Two-electron density-matrix bounds for H₂PC⁻ with C–P at 2.4 Å, (12e, 10o)

The model geometry is planar C2v, with these bond lengths in Å: C–P 1.63; each P–H 1.48. Angle: H1–P–H2 94°. From there C–P is set to 2.4 Å, the pieces moving rigidly. H is the Coulomb Hamiltonian of 12 electrons in the 10 natural orbitals of a ¹A₁ CASSCF/cc-pVDZ solution, with 6 inner orbitals (4 a₁, 1 b₁, 1 b₂) kept full. This finite model is defined by its integrals in double precision, and its lower bounds say nothing about the continuum.

Orbitals (C2v labels; main atomic weights):
1 (a₁): σ(C–P, P–H); P 3s 58%, H 1s 30%
2 (b₂): σ(P–H); H 1s 56%, P 3p 43%
3 (a₁): σ(C–P); C 2s 68%, P 3p 23%
4 (b₁): π(C–P); P 3p 86%, C 2p 13%
5 (a₁): σ*(C–P); P 3p 29%, C 2s 26%, C 2p 18%
6 (b₂): C 2p
7 (b₁): π*(C–P); C 2p 85%, P 3p 14%
8 (a₁): σ*(C–P); C 2p 73%, P 3s 13%
9 (b₂): mixed; P 3p 50%, H 1s 32%
10 (a₁): σ*(C–P, P–H); P 3p 43%, H 1s 41%

The determinant Φ with occupations |2222220000⟩ lies at −379.4734 hartree. E is H's lowest singlet eigenvalue, in millihartree (mEh) from there, and −E will be called the correlation energy. How closely does each positivity condition bound E, and what does it forbid?

Energy bounds are rounded outwards (lower ones down, upper ones up). The gaps and percentages that follow come from the printed numbers, and are rounded down where marked ≥.

⟨H⟩ is linear in the one- and two-electron density matrices (the moments), so its minimum under conditions that every state obeys is a lower bound, here certified in interval arithmetic. The minimizing moments are called the optimum. With annihilators a, occupations n = a†a and their total N, ⟨B†B⟩ ≥ 0 for any linear combination B of monomials aa (D), a†a† (Q) or a†a (G). For aaa (T1) or a†aa (T2), the three-electron terms cancel in ⟨B†B + BB†⟩ ≥ 0. The moments are spin-invariant, and obey the sum rules ⟨X(N − 12)⟩ = ⟨XS_z⟩ = 0 for X = 1 or a†a. So the 12 electrons form 21 singlet and 45 triplet pairs, and the 8 holes 10 and 18. The 821 distinct moments fill blocks of these sizes.
operators | A₁ | A₂ | B₁ | B₂
D, Q, spin 0 | 24 | 6 | 10 | 15
D, Q, spin 1 | 14 | 6 | 10 | 15
G, spin 0 | 38 | 12 | 20 | 30
G, spin 1 | 38 | 12 | 20 | 30
T1, spin 1/2 | 105 | 60 | 70 | 95
T1, spin 3/2 | 30 | 30 | 26 | 34
T2, spin 1/2 | 320 | 180 | 212 | 288
T2, spin 3/2 | 135 | 90 | 96 | 129

H couples Φ by V = 92 mEh to a function with occupations |2221211010⟩ that lies Δ = 399 above it, so those two alone reach about Δ/2 − √(V² + Δ²/4) = −20. Full CI (3,644 ¹A₁ functions) gives a state Ψ with the leading weights |2222220000⟩ 0.863, |2221211010⟩ 0.021, |2222110110⟩ 0.013, |2221121100⟩ 0.013, |2222202000⟩ 0.011, |2220222000⟩ 0.0092 and occupations 1.991, 1.979, 1.970, 1.925, 1.924, 1.917, 0.118, 0.080, 0.072, 0.024. Another singlet lies only about 31 mEh higher, so an optimum may resemble a mixture of states more than Ψ. Ψ proves E ≤ −110.53 and is numerically exact, so a lower bound's gap to that is its own slack. Among cheaper upper bounds, CISD (104 functions) gives −95.4, CISDT (487 functions) gives −103.2 and CISDTQ (1,457 functions) gives −109.65.

In the ladder, Pauli caps each spin orbital at one electron. An eigenvalue is the least value of a condition's mean square over B with coefficients of norm 1, and the last column has those below −10⁻⁵ of the next two conditions, at each optimum.
conditions | E ≥ | gap | gap over −E | seconds | eigenvalues
D | −10997 | 10886.47 | 9849% | 0.3 | Q −4.9, G −30
D+Pauli | −7741 | 7630.47 | 6904% | 0.3 | Q −1.0, G −10
DQ | −1895 | 1784.47 | 1614% | 0.4 | G −3.0, T1 −0.50
DG | −204.6 | 94.07 | 85% | 0.4 | Q −0.17, T1 −0.17
DQG | −144.7 | 34.17 | 31% | 0.4 | T1 −0.022, T2 −0.028
DQG+T1 | −131.9 | 21.37 | 19% | 1.0 | T2 −0.012
DQG+T2 | −114.12 | 3.59 | 3.2% | 7.8 | –
DQG+T1+T2 | −114.12 | 3.59 | 3.2% | 8.7 | –

D alone lets orbital 1 [σ(C–P, P–H)] hold 5.42 electrons, and Pauli closes 30% of the D gap.

The D+Pauli optimum violates Q, for example on orbitals 1 [σ(C–P, P–H)] and 2 [σ(P–H)]. For B = a†₁↑a†₂↓, B†B = (1−n₁↑)(1−n₂↓) = 1 − n₁↑ − n₂↓ + n₁↑n₂↓ has the mean 0.001 in Ψ, but −0.965 in that optimum. In all, Q closes 77% of the D+Pauli gap. Imposing this inequality alone gives E ≥ −7421, or 5.5% of the gain from Q. All of Q on these 2 orbitals gives E ≥ −7100, or 11% of that gain.

The DQ optimum violates G, for example on orbitals 4 [π(C–P)] and 7 [π*(C–P)]. For B = a†₄↑a₇↑, B†B = (1−n₄↑)n₇↑ = n₇↑ − n₄↑n₇↑ has the mean 0.035 in Ψ, but −0.999 in that optimum. In all, G closes 98% of the DQ gap. Imposing this inequality alone gives E ≥ −1866, or 1.7% of the gain from G. All of G on these 2 orbitals gives E ≥ −1853, or 2.4% of that gain.

The DG optimum violates Q, for example on orbitals 6 [C 2p] and 7 [π*(C–P)]. Take B₁ = a†₇↑a†₇↓ and B₂ = a†₆↑a†₆↓.
rounded mean of | Ψ | DG
B₁†B₁ = (1−n₇↑)(1−n₇↓) = 1 − n₇↑ − n₇↓ + n₇↑n₇↓ | 0.919 | 0.749
B₂†B₂ = (1−n₆↑)(1−n₆↓) = 1 − n₆↑ − n₆↓ + n₆↑n₆↓ | 0.020 | 0.014
B₁†B₂ = a₇↓a₇↑a†₆↑a†₆↓ = a†₆↑a†₆↓a₇↓a₇↑ | −0.101 | −0.230
In the last column the cross term's size exceeds the Cauchy–Schwarz limit √(0.749×0.014) = 0.102. For B = B₁ + 3B₂, ⟨B†B⟩ = 0.749 + 9×0.014 − 6×0.230 = −0.505, against 0.493 in Ψ. In all, Q closes 64% of the DG gap. Imposing this 2×2 block alone gives E ≥ −204.2, or 0.7% of the gain from Q. All of Q on these 2 orbitals gives E ≥ −204.2, or 0.7% of that gain.

The DQG optimum violates T1, for example on orbitals 3 [σ(C–P)], 7 [π*(C–P)] and 8 [σ*(C–P)]. For B = a₈↑a₇↑a₃↓ (braces are anticommutators), {B†, B} = n₃↓n₇↑n₈↑ + (1−n₃↓)(1−n₇↑)(1−n₈↑) = 1 − n₃↓ − n₇↑ − n₈↑ + n₃↓n₇↑ + n₃↓n₈↑ + n₇↑n₈↑ has the mean 0.008 in Ψ, but −0.006 in that optimum. In all, T1 closes 37% of the DQG gap. Imposing this inequality alone gains next to nothing. All of T1 on these 3 orbitals gains next to nothing.

The DQG optimum violates T2, for example on orbitals 4 [π(C–P)], 6 [C 2p], 7 [π*(C–P)], 8 [σ*(C–P)] and 9 [mixed]. Take B₁ = a†₆↓a₈↑a₄↑ and B₂ = a†₉↓a₈↑a₇↑.
rounded mean of | Ψ | DQG
{B₁†, B₁} = n₄↑(1−n₆↓)n₈↑ + (1−n₄↑)n₆↓(1−n₈↑) = n₆↓ − n₄↑n₆↓ + n₄↑n₈↑ − n₆↓n₈↑ | 0.031 | 0.039
{B₂†, B₂} = n₇↑n₈↑(1−n₉↓) + (1−n₇↑)(1−n₈↑)n₉↓ | 0.023 | −0.002
{B₁†, B₂} = [n₈↑ + (1−n₈↑)]a†₄↑a†₉↓a₇↑a₆↓ = a†₄↑a†₉↓a₇↑a₆↓ | 0.015 | 0.019
The last column's −0.002 for B₂ is already impossible, and the cross term makes it worse. For B = B₁ − 2B₂, ⟨B†B + BB†⟩ = 0.039 − 4×0.002 − 4×0.019 = −0.045, against 0.063 in Ψ. In all, T2 closes 89% of the DQG gap. Imposing this 2×2 block alone gives E ≥ −144.5, or 0.7% of the gain from T2. All of T2 on these 5 orbitals gives E ≥ −143.6, or 3.6% of that gain.

The DQG+T1 optimum violates T2, for example on orbitals 1 [σ(C–P, P–H)], 3 [σ(C–P)], 5, 8 [σ*(C–P)] and 10 [σ*(C–P, P–H)]. Take B₁ = a†₃↓a₁₀↑a₈↑, B₂ = a†₅↓a₅↑a₃↑, B₃ = a†₁↓a₅↑a₃↑ and B₄ = a†₃↓a₅↑a₃↑, with {B₁†, B₂} = {B₁†, B₃} = 0.
rounded mean of | Ψ | DQG+T1
{B₁†, B₁} = (1−n₃↓)n₈↑n₁₀↑ + n₃↓(1−n₈↑)(1−n₁₀↑) = n₃↓ − n₃↓n₈↑ − n₃↓n₁₀↑ + n₈↑n₁₀↑ | 0.94031 | 0.92983
{B₂†, B₂} = n₃↑n₅↑(1−n₅↓) + (1−n₃↑)(1−n₅↑)n₅↓ | 0.01851 | 0.02106
{B₃†, B₃} = (1−n₁↓)n₃↑n₅↑ + n₁↓(1−n₃↑)(1−n₅↑) | 0.00409 | 0.00559
{B₄†, B₄} = n₃↑(1−n₃↓)n₅↑ + (1−n₃↑)n₃↓(1−n₅↑) | 0.00357 | 0.00323
{B₁†, B₄} = [(1−n₃↓) + n₃↓]a†₈↑a†₁₀↑a₅↑a₃↑ = a†₈↑a†₁₀↑a₅↑a₃↑ | −0.01516 | −0.02899
{B₂†, B₃} = −[n₃↑n₅↑ − (1−n₃↑)(1−n₅↑)]a†₁↓a₅↓ = (1 − n₃↑ − n₅↑)a†₁↓a₅↓ | 0.00055 | −0.00069
{B₂†, B₄} = −[n₃↑n₅↑ − (1−n₃↑)(1−n₅↑)]a†₃↓a₅↓ = (1 − n₃↑ − n₅↑)a†₃↓a₅↓ | −0.00597 | −0.00697
{B₃†, B₄} = −[n₃↑n₅↑ − (1−n₃↑)(1−n₅↑)]a†₃↓a₁↓ = (1 − n₃↑ − n₅↑)a†₃↓a₁↓ | 0.00116 | 0.00179
For B = B₁ + 7B₂ − 6B₃ + 23B₄, the last column gives ⟨B†B + BB†⟩ = 0.92983 + 49×0.02106 + 36×0.00559 + 529×0.00323 − 46×0.02899 + 84×0.00069 − 322×0.00697 − 276×0.00179 = −0.14228, against 0.89701 in Ψ. In all, T2 closes 83% of the DQG+T1 gap. Imposing this 4×4 block alone gains next to nothing. All of T2 on these 5 orbitals gives E ≥ −131.4, or 2.8% of the gain from T2.

The optima's moments, here and above, are uncertified. In this selection, n with no arrow counts both spins, and S is an orbital's spin.
rounded mean of | Ψ | DQG+T1+T2 | DQG+T1 | DQG | DQ
n₁ | 1.991 | 1.990 | 1.986 | 1.984 | 1.936
n₂ | 1.979 | 1.978 | 1.972 | 1.966 | 1.896
n₃ | 1.970 | 1.968 | 1.963 | 1.955 | 1.004
n₄ | 1.925 | 1.909 | 1.884 | 1.872 | 1.001
n₅ | 1.924 | 1.916 | 1.911 | 1.908 | 1.049
n₆ | 1.917 | 1.903 | 1.845 | 1.859 | 1.011
n₇ | 0.118 | 0.138 | 0.184 | 0.202 | 1.000
n₈ | 0.080 | 0.092 | 0.120 | 0.115 | 1.010
n₉ | 0.072 | 0.080 | 0.101 | 0.099 | 1.088
n₁₀ | 0.024 | 0.026 | 0.035 | 0.041 | 1.005
a†₇↑a†₇↓a₆↓a₆↑ | −0.101 | −0.104 | −0.110 | −0.121 | −0.347
a†₇↑a†₇↓a₄↓a₄↑ | −0.095 | −0.099 | −0.120 | −0.129 | −0.341
a†₈↑a†₈↓a₅↓a₅↑ | −0.091 | −0.091 | −0.096 | −0.097 | 0.494
S₄·S₇ | −0.028 | −0.035 | −0.035 | −0.033 | 0.507
S₆·S₉ | −0.027 | −0.031 | −0.031 | −0.037 | 0.544

So −114.12 ≤ E ≤ −110.53. CISD provably holds at least 95.4/144.7 ≥ 65.9% of the correlation energy by DQG, and 95.4/114.12 ≥ 83.5% by DQG+T1+T2.